The scattering parameter of the finite-range potential r − 1 − ln r in four dimensions, ℓ = 0, bounded by its Born series

In the continuum in four dimensions, H = −∇² + g v(r) (ħ = 1, mass ½), with v(r) = r − 1 − ln r for r < 1 and v = 0 beyond. At zero energy and ℓ = 0 the radial function R approaches 1 − a/r². How tightly do N Born terms confine a at g = 120 and g = −34, and what changes with ℓ = 1?

Bounds are rounded outwards (lower ones down, upper ones up), as is the limit on the eigenvalues x, but coefficients in formulas go to the nearest. Percentages, except shares of μ, come from the printed numbers.

Expand R = Σ(−g)ⁿfₙ from the free solution f₀ = 1. Later orders are bounded and solve −fₙ₊₁″ − 3fₙ₊₁′/r = v fₙ with fₙ₊₁′(1) = −2fₙ₊₁(1). Then a = m₀g − m₁g² + m₂g³ − …, with mₙ = fₙ₊₁(1).

v f₀ = −1 − ln(r) + r
f₁ = 1/24 + r²/32 + r² ln(r)/8 − r³/15
m₀ = 1/160 = 0.00625
v f₁ = −1/24 − ln(r)/24 + r/24 − r²/32 − 5r² ln(r)/32 − r² ln²(r)/8 + 47r³/480 + 23r³ ln(r)/120 − r⁴/15
f₂ = 1339/1152000 + r²/768 + r² ln(r)/192 − r³/360 − r⁴/27648 + 5r⁴ ln(r)/2304 + r⁴ ln²(r)/192 − 541r⁵/588000 − 23r⁵ ln(r)/4200 + r⁶/720
m₁ = 101/846720 ≈ 0.0001192838
m₂ ≈ 2.611607×10⁻⁶, m₃ ≈ 5.900635×10⁻⁸, m₄ ≈ 1.344561×10⁻⁹, m₅ ≈ 3.071329×10⁻¹¹, m₆ ≈ 7.020819×10⁻¹³

These are moments of a positive measure μ on the eigenvalues x of the Birman–Schwinger kernel K = √v (−∇²)⁻¹ √v, and a = ∫ g dμ/(1 + gx). Here Tr K = 1/24 ≈ 0.041667 and Tr K² = 113/192000 ≈ 0.00058854, which exceeds each x², so 0 < x < 1/41. For g > −41, Jensen's inequality for dμ shows that (g/160)/(1 + 101g/5292) is below a for repulsion and above it for attraction. For x dμ it gives a ≤ g/160 − (101g²/846720)/(1 + 0.0218941g). For (1 − 41x)dμ, whose mean is (m₁ − 41m₂)/(m₀ − 41m₁) ≈ 0.00898064, it gives a ≥ 0.00215159g/(1 + 0.00898064g) + 0.00409841g/(1 + g/41). With m₀m₂ − m₁² ≈ 2.0939×10⁻⁹, m₀m₃ − m₁m₂ ≈ 5.7267×10⁻¹¹ and m₁m₃ − m₂² ≈ 2.1801×10⁻¹³, the two-point Gauss rule sharpens the first formula to (g/160 + 0.0000516503g²)/(1 + 0.0273495g + 0.000104119g²). Decimals are shown rounded, while these formulas, the Born sums and the bounds use unrounded ones. The tables use such rules for N moments, fixing nodes at the ends of the range as needed (Radau, Lobatto), and gaps are relative to a as found by direct integration.

At g = 120 the series diverges, its radius being below m₀/m₁ ≈ 52.40:
N | Born sum | lower | upper | gap
1 | 0.7500 | 0.190 | 0.750 | 216%
2 | −0.9677 | 0.227 | 0.313 | 33%
3 | 3.545 | 0.249 | 0.277 | 11%
4 | −8.690 | 0.2583 | 0.2673 | 3.5%
5 | 24.77 | 0.25892 | 0.26019 | 0.49%
6 | −66.94 | 0.259807 | 0.26006 | 0.097%
7 | 184.6 | 0.259816 | 0.2598373 | 0.0082%
Direct integration (uncertified) gives 0.2598337, so the upper bound has 83% of the slack at N = 4.

At g = −34 the sector has no bound state, since 34 < 41:
N | Born sum | lower | upper | gap
1 | −0.2125 | −1.245 | −0.212 | 128%
2 | −0.3504 | −1.021 | −0.605 | 52%
3 | −0.4530 | −0.922 | −0.751 | 21%
4 | −0.5319 | −0.873 | −0.8021 | 8.8%
5 | −0.5930 | −0.820 | −0.80575 | 1.8%
6 | −0.6404 | −0.8076 | −0.806100 | 0.19%
7 | −0.6773 | −0.806169 | −0.80611264 | 0.0070%
Direct integration (uncertified) gives −0.80611326, so the four-term sum misses by 34% and the Gauss rule by 0.50%.

With ℓ = 1, R approaches r − a/r³, R/r = Σ(−g)ⁿfₙ, f₀ = 1 and −fₙ₊₁″ − 5fₙ₊₁′/r = v fₙ with fₙ₊₁′(1) = −4fₙ₊₁(1):
v f₀ = −1 − ln(r) + r
f₁ = 1/48 + r²/36 + r² ln(r)/12 − r³/21
m₀ = 1/1008 ≈ 0.0009920635
v f₁ = −1/48 − ln(r)/48 + r/48 − r²/36 − r² ln(r)/9 − r² ln²(r)/12 + 19r³/252 + 11r³ ln(r)/84 − r⁴/21
f₂ = 209/806400 + r²/1728 + r² ln(r)/576 − r³/1008 + 5r⁴/36864 + 7r⁴ ln(r)/4608 + r⁴ ln²(r)/384 − 131r⁵/170100 − 11r⁵ ln(r)/3780 + r⁶/1260
m₁ = 173/34836480 ≈ 4.966059×10⁻⁶
m₂ ≈ 3.344462×10⁻⁸, m₃ ≈ 2.479572×10⁻¹⁰
Now Tr K = 1/48 ≈ 0.020833 and Tr K² = 17/201600 ≈ 0.000084325, so 0 < x < 1/108. For g > −108, 0.000671063g/(1 + 0.00297115g) + 0.000321001g/(1 + g/108) ≤ a ≤ g/1008 − (173g²/34836480)/(1 + 0.00673464g). At g = 120 that is 0.07760 ≤ a ≤ 0.0795, around the integrated 0.078464, a gap of 2.4% instead of 11%. The Gauss rule (g/1008 + 4.34040×10⁻⁶ g²)/(1 + 0.00938091g + 0.0000132467g²) gives a ≥ 0.078373. Numerically, the largest x is 1/126.4 instead of 1/43.73, and its share of μ 48% instead of 79%.